Partition function of an Ising ferromagnet on a 2×5 square grid

Spins σ = ±1 on sites a to j have H = −ΣJσσ′ over 13 bonds.
J = 1: ab, af, bc, bg, cd, ch, de, di, ej, fg, gh, hi, ij
Bound ln Z at kT = 2.

Bounds are rounded outwards (lower ones down, upper ones up), and the gaps between them come from the printed numbers.

As a trial state, keep only the tree af, bc, bg, ch, de, di, ej, fg, hi. Correlations multiply along it, with t = tanh(1/2) = 0.4621, so the other bonds' J⟨σσ⟩ are: ab via fg, t³; cd via hi, t³; gh via bc, t³; ij via de, t³. Gibbs–Bogoliubov adds (4t³)/T to 10 ln 2 + 9 ln cosh(1/2), so ln Z ≥ 8.209. Retuning the tree's correlations gives 8.365, with ch moving most, to 0.75.

If a random tree contains each bond with probability ρ, then H is the mean of tree models with couplings J/ρ, and convexity bounds ln Z from above. With the two trees
ab, bc, cd, de, di, ej, fg, gh, hi
ab, af, bc, bg, cd, ch, di, ej, ij
equally likely, ln Z ≤ 10 ln 2 + 5 ln cosh(1/2) + 4 ln cosh(1) ≤ 9.268. Over all 209 spanning trees, ρ is the effective resistance: 11/19 on ch; 123/209 on bg, di; 149/209 on bc, cd, gh, hi; 153/209 on ab, af, de, ej, fg, ij. That gives 9.111.

Any n sites can hold Σρ ≤ n − 1, and within that limit the best ρ evens out |J|/ρ. The densest part is the whole graph, with Σ|J| = 13 for nine tree bonds. So ln Z ≤ 10 ln 2 + 9 ln cosh(13/18) ≤ 9.100, whatever the signs.

Splitting Z by the relative signs of some spins merges them into one, which feels the sum of their fields. Each line bounds one branch's ln Z with its own best ρ, after any constant ΣJσσ′/T among the merged spins.
b = h: field a + 2c + 2g + i; 9 ln 2 + 2 ln cosh(1) + 6 ln cosh(3/4) ≤ 8.656
b = −h: field a − i; 9 ln 2 + 3 ln cosh(2/3) + 5 ln cosh(1/2) ≤ 7.462
b = h = d: field a + 3c + e + 2g + 2i; 8 ln 2 + ln cosh(3/2) + 2 ln cosh(1) + 4 ln cosh(3/4) ≤ 8.302
b = h = −d: field a + c − e + 2g; 8 ln 2 + ln cosh(1) + 2 ln cosh(3/4) + 4 ln cosh(1/2) ≤ 6.976
b = −h = d: field a + c + e; 8 ln 2 + 7 ln cosh(1/2) ≤ 6.386
b = −h = −d: field a − c − e − 2i; 8 ln 2 + ln cosh(1) + 2 ln cosh(3/4) + 4 ln cosh(1/2) ≤ 6.976
b = h = d = f: field 2a + 3c + e + 3g + 2i; 7 ln 2 + 2 ln cosh(3/2) + 2 ln cosh(1) + 2 ln cosh(3/4) ≤ 7.9471
b = h = d = −f: field 3c + e + g + 2i; 7 ln 2 + ln cosh(3/2) + ln cosh(1) + 2 ln cosh(3/4) + ln cosh(1/2) ≤ 6.7779
b = h = −d = f: field 2a + c − e + 3g; 7 ln 2 + ln cosh(3/2) + ln cosh(1) + 4 ln cosh(1/2) ≤ 6.6218
b = h = −d = −f: field c − e + g; 7 ln 2 + 5 ln cosh(1/2) ≤ 5.4527
b = −h = d = f: field 2a + c + e + g; 7 ln 2 + ln cosh(1) + 5 ln cosh(1/2) ≤ 5.8864
b = −h = d = −f: field c + e − g; 7 ln 2 + 5 ln cosh(1/2) ≤ 5.4527
b = −h = −d = f: field 2a − c − e + g − 2i; 7 ln 2 + 2 ln cosh(1) + 2 ln cosh(3/4) + 2 ln cosh(1/2) ≤ 6.4764
b = −h = −d = −f: field −c − e − g − 2i; 7 ln 2 + ln cosh(1) + 2 ln cosh(3/4) + 2 ln cosh(1/2) ≤ 6.0426
The table sums Z over these branches and those of further splits, giving each its own retuned tree for the lower bound. The spins are picked greedily for the upper bound, in an untimed search. Gaps are relative to ln Z − 10 ln 2, which by enumeration is 1.764.
spins merged | ln Z ≥ | ln Z ≤ | gap | time
bh | 8.509 | 8.921 | 23% | 0.07 s
bhd | 8.589 | 8.820 | 13% | 0.09 s
bhdf | 8.641 | 8.757 | 6.6% | 0.1 s
bhdfj | 8.694 | 8.695 | 0.057% | 0.03 s

Of four rings of 4 bonds, none is frustrated. Enumeration gives the levels −13 (×2), −9 (×16), −7 (×32), −5 (×68), … and ln Z = 8.695. Bethe's choice ρ = 1 gives 8.493, which the bounds already show to be too low. At other temperatures, without branching, ln Z is bounded as follows.
T | tree ≥ | exact | reweighted ≤
8 | 7.00 | 7.03 | 7.08
4 | 7.22 | 7.35 | 7.51
1 | 13.81 | 13.88 | 14.19
1/2 | 26.69 | 26.70 | 26.73